The equation of state of the Kondo lattice model on the honeycomb lattice

Spin-½ electrons move on an infinite two-dimensional lattice with sites A and B in each cell. Each site i also has a localized spin ½, labelled i′. Each cell's bonds, with the far end's cell offset in brackets, are A–B, B–A(1,0), B–A(0,1). Each site has three bonds.

  H = −Σ_bonds t T_ij + Σ_sites J_K S_i·S_i′,

with T_ij = Σ_σ (c†_iσ c_jσ + h.c.), n_i = n_i↑ + n_i↓ and S_i the spin at i. Here t = 1 and J_K = −8. Let e(n) be the ground-state energy per site at n electrons per site. What do bounds on it prove about the chemical potential, the charge gap at n = 1 and phase separation?

Bounds are rounded outwards (lower ones down, upper ones up), and the lines' intercepts down; a tiny safety margin can shift even round values. Percentages come from the printed numbers.

Lower bounds come from Anderson's argument. In a symmetry-averaged state equivalent terms have equal means, so one cell of H − μ Σ n_i has the same mean as any cluster operator h with the same total coefficient for each type of term. That mean is at least the lowest level of h over all particle numbers. All sites are equivalent. The coefficients are optimized on the sites A00 B00 A01, and then on A00 B00 A01 B01 A10, there with T_ij and S_i·S_j allowed on further pairs, in 11 s a point. Sites are named by position, so B10 is site B of cell (1,0). Upper bounds are from mean-field states or strips in matrix-product states of bond dimension up to 64. The gap between the two is given relative to the energy that the upper bound gains over uncorrelated sites, filled at random so as to minimize just the on-site terms.

At n = 1, with sites numbered from 1 as listed, the coefficients on three sites round to
  h = −3(T_12 + T_23)/2 − 0.18(S_1·S_1′ + S_3·S_3′)/2 − 15.82 S_2·S_2′.
With 0, 1, 2, … electrons the lowest levels are about 0.00, −4.88, −6.228, −6.249, −6.228, −4.88, 0.00. The proved minimum gives e ≥ −6.2489/2 ≥ −3.125.

The table's other lower bounds, including all those on 5 sites, come from separate certificates that are not shown. Unless stated otherwise, what follows uses the better lower bound in each row. Each certificate holds at every density, as a line of slope μ below e(n).
n | lower bound, 3 sites | lower bound, 5 sites | upper bound | uncorrelated sites | gap | the better bound's line
1/4 | −1.251 | −1.183 | −1.046 | −0.500 | 25% | −0.277 − 3.625n
1/2 | −2.209 | −1.997 | −1.787 | −1.000 | 27% | −0.702 − 2.591n
3/4 | −2.858 | −2.538 | −2.221 | −1.500 | 44% | −1.236 − 1.737n
1 | −3.125 | −2.796 | −2.608 | −2.000 | 31% | −2.796
5/4 | −2.858 | −2.538 | −2.214 | −1.500 | 45% | −4.711 + 1.738n
Exactly, e(0) = 0 and e(2) = 0.

Since e is convex, its slopes on either side of n lie between those of any chords to a lower and a higher density. The best chords give:
  n = 1/4: μ ≥ (−1.183 − 0)/0.25 ≥ −4.74 and μ ≤ (−1.787 + 1.183)/0.25 ≤ −2.41
  n = 1/2: μ ≥ (−1.997 + 1.046)/0.25 ≥ −3.81 and μ ≤ (−2.608 + 1.997)/0.5 ≤ −1.22
  n = 3/4: μ ≥ (−2.538 + 1.046)/0.5 ≥ −2.99 and μ ≤ (−2.608 + 2.538)/0.25 ≤ −0.28
  n = 1: μ ≥ (−2.796 + 1.787)/0.5 ≥ −2.02 and μ ≤ (−2.214 + 2.796)/0.25 ≤ 2.33
  n = 5/4: μ ≥ (−2.538 + 2.608)/0.25 ≥ 0.28 and μ ≤ (0 + 2.538)/0.75 ≤ 3.39
The charge gap at n = 1, the jump of the slope, is at most 2.33 + 2.02 = 4.35. Chords cannot show that it is positive.

If two densities coexist, e is linear between them. That rules out these pairs, and any that enclose them:
  0 and 1/2: mixed with weights 1/2 and 1/2, they have energy at least −0.999, but e(1/4) ≤ −1.046;
  1/4 and 1: mixed with weights 2/3 and 1/3, they have energy at least −1.721, but e(1/2) ≤ −1.787;
  3/4 and 5/4: mixed with weights 1/2 and 1/2, they have energy at least −2.538, but e(1) ≤ −2.608;
  1 and 2: mixed with weights 3/4 and 1/4, they have energy at least −2.097, but e(5/4) ≤ −2.214.

At a given μ the density minimizes e − μn. A line a + sn and a trial value Φ of e − μn then require a + (s − μ)n ≤ Φ.
  At μ = −2.5 the state with n = 1/2 reaches −0.537, so n ≥ (−0.537 + 0.277)/(−3.625 + 2.5) ≥ 0.23 and n ≤ (−0.537 + 2.796)/(0 + 2.5) ≤ 0.91.
  At μ = −1.5 the state with n = 1 reaches −1.108, so n ≥ (−1.108 + 0.277)/(−3.625 + 1.5) ≥ 0.39 and n ≤ (−1.108 + 4.711)/(1.738 + 1.5) ≤ 1.12.
  At μ = −0.5 the state with n = 1 reaches −2.108, so n ≥ (−2.108 + 1.236)/(−1.737 + 0.5) ≥ 0.70 and n ≤ (−2.108 + 4.711)/(1.738 + 0.5) ≤ 1.17.
  At μ = 0.5 the state with n = 1 reaches −3.108, so n ≥ (−3.108 + 1.236)/(−1.737 − 0.5) ≥ 0.83 and n ≤ (−3.108 + 4.711)/(1.738 − 0.5) ≤ 1.30.